Anharmonic zero-point energy of singlet FSiBr

In dimensionless normal coordinates q ∈ ℝ³, without rotational and Coriolis terms, model singlet FSiBr by H = Σωᵢ(pᵢ² + qᵢ²)/2 + V₃ + V₄ + 0.03Σqᵢ⁶, with pᵢ = −i∂ᵢ. In cm⁻¹, ω₁ = 840 (Si–F stretch), ω₂ = 404 (Si–Br stretch) and ω₃ = 212 (bend), and

V₃ = −50q₁³ + 7.4q₁²q₂ + 15q₁q₂² − 32q₁q₂q₃ + 16q₁q₃² − 15q₂³ − 12q₂²q₃ − 5.3q₃³,
V₄ = 3.9q₁⁴ − 3.4q₁²q₂² + 8.2q₁²q₂q₃ − 4.9q₁²q₃² + 0.95q₂⁴ + 1.3q₂²q₃² + 0.45q₃⁴.

These are the leading terms, rounded, of a fit to B3LYP/def2-TZVPP gradients, and the sextic wall is added by hand. Bound the lowest eigenvalue E. All claims are about this model, not about experiment.

Bounds, including any figure marked "at least", are rounded outwards (lower ones down, upper ones up), and the threshold for t is rounded up. Widths and percentages come from the printed numbers.

The wall is needed. Without it, the potential along q = t(1, 0, 1) is 526t² − 39.3t³ − 0.55t⁴, negative beyond t = 11.6, so a wave packet moved out there has arbitrarily low energy.

The harmonic ground state has energy 728, plus ¾(3.9 + 0.95 + 0.45) + ¼(−3.4 − 4.9 + 1.3) = 2.225 from V₄ and 0.16875 from the wall. So E ≤ 730.39375. At second order, V₃'s mean slopes lower this by 59.5²/1680 + 18.8²/808 + 13.95²/424 = 3.004, and its three-quantum states by 1.131 (0.744 from q₁³). The result, 726.259, is no bound.

For polynomials Wᵢ(q), ‖(∂ᵢ + Wᵢ)ψ‖² ≥ 0 says that pᵢ² ≥ ∂ᵢWᵢ − Wᵢ². So E ≥ L if the potential plus Σωᵢ(∂ᵢWᵢ − Wᵢ²)/2 − L is a sum of squares. A semidefinite program finds W and a Gram matrix of size 20, which are then made exact and checked. The slack is the distance from L to the best upper bound, 726.335, relative to the 4.06 by which the harmonic state lies above that.

terms in Wᵢ | coefficients | L | slack | time
linear | 12 | 494.6 | 5710% | 100 ms
linear, and qᵢ², qᵢ³ | 18 | 678.7 | 1170% | 100 ms
any quadratic (without qᵢ³) | 30 | 611.7 | 2820% | 100 ms
cubic in qᵢ and one other mode | 48 | 714.5 | 292% | 100 ms
any cubic | 60 | 726.11 | 5.5% | 200 ms

Ritz's method gives E ≤ 727.43 with up to 2 quanta (10 states), 726.338 with up to 4 quanta (35 states) and 726.335 with up to 6 quanta (84 states). Up to 14 quanta change none of these digits.

The last certificate's largest terms are

W₁ ≈ 0.999q₁ − 0.059q₁² − 0.051 − 0.02q₂q₃ + 0.011q₃²
W₂ ≈ 1.001q₂ − 0.037q₂² − 0.029 − 0.025q₁q₃ − 0.023q₂q₃
W₃ ≈ 0.999q₃ − 0.047 + 0.03q₁q₃ − 0.025q₁q₂ − 0.025q₃²

To first order, −50q₁³ calls for 3·(−50)/2520 = −0.060 as the coefficient of q₁² in W₁; the optimum has −0.059. The dual program is a relaxation: it minimizes the energy over moments of q that obey just these inequalities. The next table gives the fall in L when one Wᵢ alone is kept linear, and uncertified moments for linear W / cubic W / the best Ritz state.

mode | loss | ⟨q⟩ | ⟨q²⟩ | ⟨q⁴⟩
1 (840) | 95 | −0.003 / 0.071 / 0.070 | 0.718 / 0.511 / 0.510 | 44.17 / 0.71 / 0.79
2 (404) | 21 | −0.034 / 0.046 / 0.046 | 0.836 / 0.504 / 0.504 | 28.37 / 0.76 / 0.77
3 (212) | 5.2 | 0.094 / 0.066 / 0.065 | 1.010 / 0.507 / 0.506 | 52.99 / 0.78 / 0.77

Of the first row's slack, the second row (one-mode terms) removes 79%, and the fourth (those and pairs of modes) 95%. For this model of singlet FSiBr, 726.11 ≤ E ≤ 726.335, a width of 0.031% of E. The harmonic value 728 is too high by at least 1.6, and the second-order one is not excluded. With the wall raised from 0.03, the same methods give [726.39, 726.70] (width 0.31) at 0.09 and [727.15, 727.92] (width 0.77) at 0.3.

Gaps and ratios use the printed bounds unless stated. Intermediate decimals and uncertified values are each rounded from full precision. The final lower bound is the row 'any cubic', and needs its whole certificate, not just the terms printed.